15 pairs in 30 levels with a shell gap, with two bands

A grain has 30 twofold levels at ε₁, …, ε₃₀ = 0, 1, 2, 3, 4, 5, 6, 7, 8, 9, 10, 11, 12, 13, 14, 16, 17, 18, 19, 20, 21, 22, 23, 24, 25, 26, 27, 28, 29, 30. With b_i† creating a pair in level i and n_i = b_i†b_i = 0 or 1, H = Σ 2ε_i n_i − Σ G_ij b_i†b_j, where G_ij = 0.3 among odd levels, 0.15 among even ones and −0.3 between the two. Bound the lowest energy E of 30 electrons that are all paired (1.6×10⁸ states).

Bounds are rounded outwards (lower ones down, upper ones up). Gaps come from the printed numbers.

The best single filling of 15 levels gives E ≤ 210 − 3.45 = 206.55. Second-order perturbation theory lowers that by 0.3²/4.15 + 0.3²/6 + 0.3²/7.85 + 0.3²/8.15 + … (225 terms) ≈ 0.646, to 205.904, which the bounds below show to be over E. ⟨H⟩ is linear in the positive matrix P_ij = ⟨b_i†b_j⟩ of trace 15, and a single pair's energies are ≥ −0.59, 1.75, 3.59, 5.79, …, so E ≥ 15·(−0.59) = −8.85. Yang's cap of 15·16/30 = 8 on P's eigenvalues gives E ≥ 8·(−0.59) + 7·1.75 ≥ 7.53.

Projected BCS gives E ≤ 205.599, a gain of 0.951 on the single filling, and gaps are shares of that. Minimizing ⟨H⟩ under more and more conditions that every state obeys (⪰ 0 marks a Gram matrix) gives lower bounds:
(1) P ⪰ 0, ⟨n_i⟩ ≤ 1 and Σ⟨n_i⟩ = 15 (465 moments, 0.3 s): E ≥ 136.082, gap 7310%. This optimum has |P(1,2)| = 1.00, above √((1 − ⟨n₁⟩)(1 − ⟨n₂⟩)) = √((1 − 1.00)(1 − 1.00)), which (2) forbids.
(2) Holes, ⟨b_i b_j†⟩ ⪰ 0 (465 moments, 0.3 s): E ≥ 205.500, gap 10%.
(3) Positive density matrices for all 435 sets of two levels (900 moments, 2 s): E ≥ 205.500, no gain to these digits.
(4) ⟨n_i n_j⟩ ⪰ 0 and Σ_j ⟨n_i n_j⟩ = 15⟨n_i⟩ (900 moments, 2 s): E ≥ 205.501, gap 10%.
(5) The 60 matrices ⟨m b_i†b_j + (1 − m) b_j b_i†⟩ ⪰ 0, with m = n_k or 1 − n_k and i, j ≠ k (900 moments, 6 s): E ≥ 205.501, no gain to these digits.
At (5), dropping (2) gives 205.467, (3) gives 205.500 and (4) gives 205.500.

Some of the moments at some of these optima (uncertified), beside the trial states':
optimum | (1) | (2) | (4) | projected BCS
⟨n₁⟩ | 1.00 | 1.00 | 1.00 | 1.00
⟨n₁₂⟩ | 1.00 | 0.99 | 0.99 | 0.99
⟨n₁₃⟩ | 1.00 | 0.98 | 0.98 | 0.99
⟨n₁₄⟩ | 0.64 | 0.98 | 0.98 | 0.99
⟨n₁₅⟩ | 0.56 | 0.95 | 0.95 | 0.97
⟨n₁₆⟩ | 0.13 | 0.04 | 0.04 | 0.02
⟨n₁₇⟩ | 0.17 | 0.03 | 0.03 | 0.02
⟨n₁₈⟩ | 0.07 | 0.01 | 0.01 | 0.01
⟨n₁₉⟩ | 0.10 | 0.01 | 0.01 | 0.01
⟨n₃₀⟩ | 0.01 | 0.001 | 0.001 | 0.0009
P(15,1) | 0.75 | 0.01 | 0.01 | 0.01
P(15,14) | −0.60 | −0.03 | −0.03 | −0.02
P(15,16) | −0.28 | −0.14 | −0.14 | −0.08
P(15,17) | 0.30 | 0.11 | 0.11 | 0.08
P(15,30) | −0.08 | −0.02 | −0.02 | −0.02
P's top eigenvalue | 15.00 | 1.20 | 1.20 | 1.15

In all, E is 205.501 to 205.599, with the lower bound from step (4), whose own certificate isn't printed. Other sectors are bounded by separate runs of step (5) and of the trial states. A single electron added to level 16 blocks it and brings ε = 16, for an energy of 221.688 to 221.745, while 15 pairs have 205.501 to 205.599 and 16 have 237.205 to 237.381. The first minus the mean of the other two, an odd–even difference, is 0.198 to 0.392, so an unpaired electron in this level costs energy.